Ground-state bootstrap of a loop of three Josephson junctions

Superconducting islands 1 and 2 and the ground, 0, are joined by the junctions 1–0 (area 0.75), 1–2 (flux phase π) and 2–0 (two pairs at a time). A junction of the default area, 1, has capacitance C and Josephson energy 1, in units of e²/2C. A further capacitance C joins each of 1–0 and 2–0. H = 4nᵀc⁻¹n + V, where c is the capacitance matrix in units of C, nⱼ = −i ∂/∂φⱼ counts Cooper pairs, with no cut-off, and
  V = −0.75 cos φ₁ + cos(φ₁ − φ₂) − cos 2φ₂.
Bound the ground energy E₀ on both sides.

Bounds, including derived ones, are rounded outwards (lower ones down, upper ones up). Gaps and growth factors come from the printed numbers.

Here c = [2.75, −1; −1, 3], so the charging energy is (48n₁² + 32n₁n₂ + 44n₂²)/29. The ground state is invariant under (φ₁, φ₂) → (−φ₁, −φ₂). For an angle θ, write i[H, θ] = 2κm with [θ, m] = i, and V′ = i[m, V]. The stationarity of m sin tθ is the recursion 2κt⟨m cos tθ m⟩ = ⟨V′ sin tθ⟩ − ½κt³⟨cos tθ⟩. For instance, at t = 1:
  θ = φ₁: κ = 48/29, m = (3n₁ + n₂)/3, V′ = (9 sin φ₁ − 8 sin(φ₁ − φ₂) + 8 sin 2φ₂)/12
    ⟨m cos θ m⟩ = (261 − 576⟨cos φ₁⟩ − 232⟨cos φ₂⟩ − 261⟨cos 2φ₁⟩ + 232⟨cos(2φ₁ − φ₂)⟩ − 232⟨cos(φ₁ + 2φ₂)⟩ + 232⟨cos(φ₁ − 2φ₂)⟩)/2304
  θ = φ₁ − φ₂: κ = 60/29, m = (8n₁ − 7n₂)/15, V′ = (6 sin φ₁ − 15 sin(φ₁ − φ₂) − 14 sin 2φ₂)/15
    ⟨m cos θ m⟩ = (−435 + 174⟨cos φ₂⟩ + 406⟨cos(φ₁ + φ₂)⟩ − 900⟨cos(φ₁ − φ₂)⟩ − 174⟨cos(2φ₁ − φ₂)⟩ + 435⟨cos(2φ₁ − 2φ₂)⟩ − 406⟨cos(φ₁ − 3φ₂)⟩)/3600
  θ = 2φ₂: κ = 176/29, m = (4n₁ + 11n₂)/22, V′ = (3 sin φ₁ + 7 sin(φ₁ − φ₂) + 22 sin 2φ₂)/22
    ⟨m cos θ m⟩ = (638 − 203⟨cos(φ₁ + φ₂)⟩ − 3872⟨cos 2φ₂⟩ − 87⟨cos(φ₁ + 2φ₂)⟩ + 87⟨cos(φ₁ − 2φ₂)⟩ + 203⟨cos(φ₁ − 3φ₂)⟩ − 638⟨cos 4φ₂⟩)/15488

For a real periodic F, H is the local energy ε = (H exp F)/exp F plus a positive form in the operators ∂ⱼ − ∂ⱼF. Take
  F = 0.33 cos φ₁ − 0.3 cos(φ₁ − φ₂) + 0.15 cos 2φ₂
  ∂₁F = −0.33 sin φ₁ + 0.3 sin(φ₁ − φ₂)
  ∂₂F = −0.3 sin(φ₁ − φ₂) − 0.3 sin 2φ₂
  ε = (−18234 − 14775 cos φ₁ + 7920 cos φ₂ + 6534 cos 2φ₁ + 6300 cos(φ₁ + φ₂) + 27500 cos(φ₁ − φ₂) − 6500 cos 2φ₂ − 7920 cos(2φ₁ − φ₂) + 3960 cos(φ₁ + 2φ₂) − 3960 cos(φ₁ − 2φ₂) + 6750 cos(2φ₁ − 2φ₂) − 6300 cos(φ₁ − 3φ₂) + 4950 cos 4φ₂)/72500
A sum of squares proves ε ≥ −0.89, so E₀ ≥ −0.89. With more harmonics,
  F = 0.34 cos φ₁ − 0.2 cos φ₂ − 0.37 cos(φ₁ − φ₂) + 0.12 cos 2φ₂ + 0.01 cos(2φ₁ − φ₂) − 0.01 cos(2φ₁ − 2φ₂)
  ε = (−45246 − 35808 cos φ₁ − 13220 cos φ₂ + 14664 cos 2φ₁ + 6992 cos(φ₁ + φ₂) + 35860 cos(φ₁ − φ₂) − 35000 cos 2φ₂ − 144 cos(2φ₁ + φ₂) − 12088 cos(2φ₁ − φ₂) + 6528 cos(φ₁ + 2φ₂) + 4920 cos(φ₁ − 2φ₂) − 10560 cos 3φ₂ + 1360 cos(3φ₁ − φ₂) + 8415 cos(2φ₁ − 2φ₂) − 12432 cos(φ₁ − 3φ₂) + 6336 cos 4φ₂ − 2790 cos(3φ₁ − 2φ₂) + 704 cos(2φ₁ − 3φ₂) + 43 cos(4φ₁ − 2φ₂) + 2220 cos(3φ₁ − 3φ₂) − 672 cos(2φ₁ − 4φ₂) − 92 cos(4φ₁ − 3φ₂) + 60 cos(4φ₁ − 4φ₂))/145000
Now ε ≥ −0.76, so E₀ ≥ −0.76.

At level L, an operator O combines products of up to L of V's exponentials, and of up to L − 1 with one nⱼ. Every state has ⟨O†O⟩ ≥ 0, and the ground state is stationary and has ⟨O†[H, O]⟩ ≥ 0 too. The least and greatest ⟨H⟩ that they allow bound E₀, by exactly checked semidefinite duals. The gap is from the lower bound to the best trial energy, relative to the energy gained from V, −E₀ ≈ 0.499.

L | operators | lower, from ⟨O†O⟩ alone | lower | upper | gap | seconds
1 | 9 | −0.913 | −0.669 | none | 0.34 | 0.08
2 | 39 | −0.512 | −0.5012 | 0.814 | 0.0035 | 0.6
3 | 103 | −0.49984 | −0.49945751 | 0.171 | 4.0×10⁻⁷ | 17

Trial states give E₀ ≤ −0.343 (a product state) and E₀ ≤ −0.49945731 (all |nⱼ| ≤ 15). The bootstrap's upper bound can't pass about −0.36, the ground energy with n shifted by (1/3, 1/3), whose commutators are the same. With constraints left out at level 2:

restriction | lower | distance from the best trial energy grows by
no exponential multiplies an nⱼ | −0.519 | ×11
no product of two exponentials | −0.550 | ×29
no new operator uses φ₁ | −0.539 | ×23
no new operator uses φ₁ − φ₂ | −0.548 | ×28
no new operator uses 2φ₂ | −0.527 | ×16

The constraints bound other means too. The last two columns are uncertified.

mean of | certified at level 2, with ⟨H⟩ ≤ the trial energy | an optimum of ⟨O†O⟩ ≥ 0 at level 1 | product state
cos φ₁ | [0.445, 0.493] | 0.60 | 0.53
cos(φ₁ − φ₂) | [−0.492, −0.451] | −0.59 | −0.24
cos 2φ₂ | [0.186, 0.213] | 0.37 | 0.21
n₁² | [0.183, 0.210] | 0.18 | 0.16
n₁n₂ | [−0.106, −0.089] | −0.082 | 0 within 10⁻⁴
n₂² | [0.183, 0.220] | 0.19 | 0.16

O = −sin φ₁ − 0.3 sin(φ₁ − φ₂) has zero mean, ⟨O[H, O]⟩ ≤ 0.849 and ⟨O²⟩ ≥ 0.401, so E₁ − E₀ ≤ 2.118 (diagonalization gives 1.140). Second-order perturbation theory gives −0.49397, which is provably too high.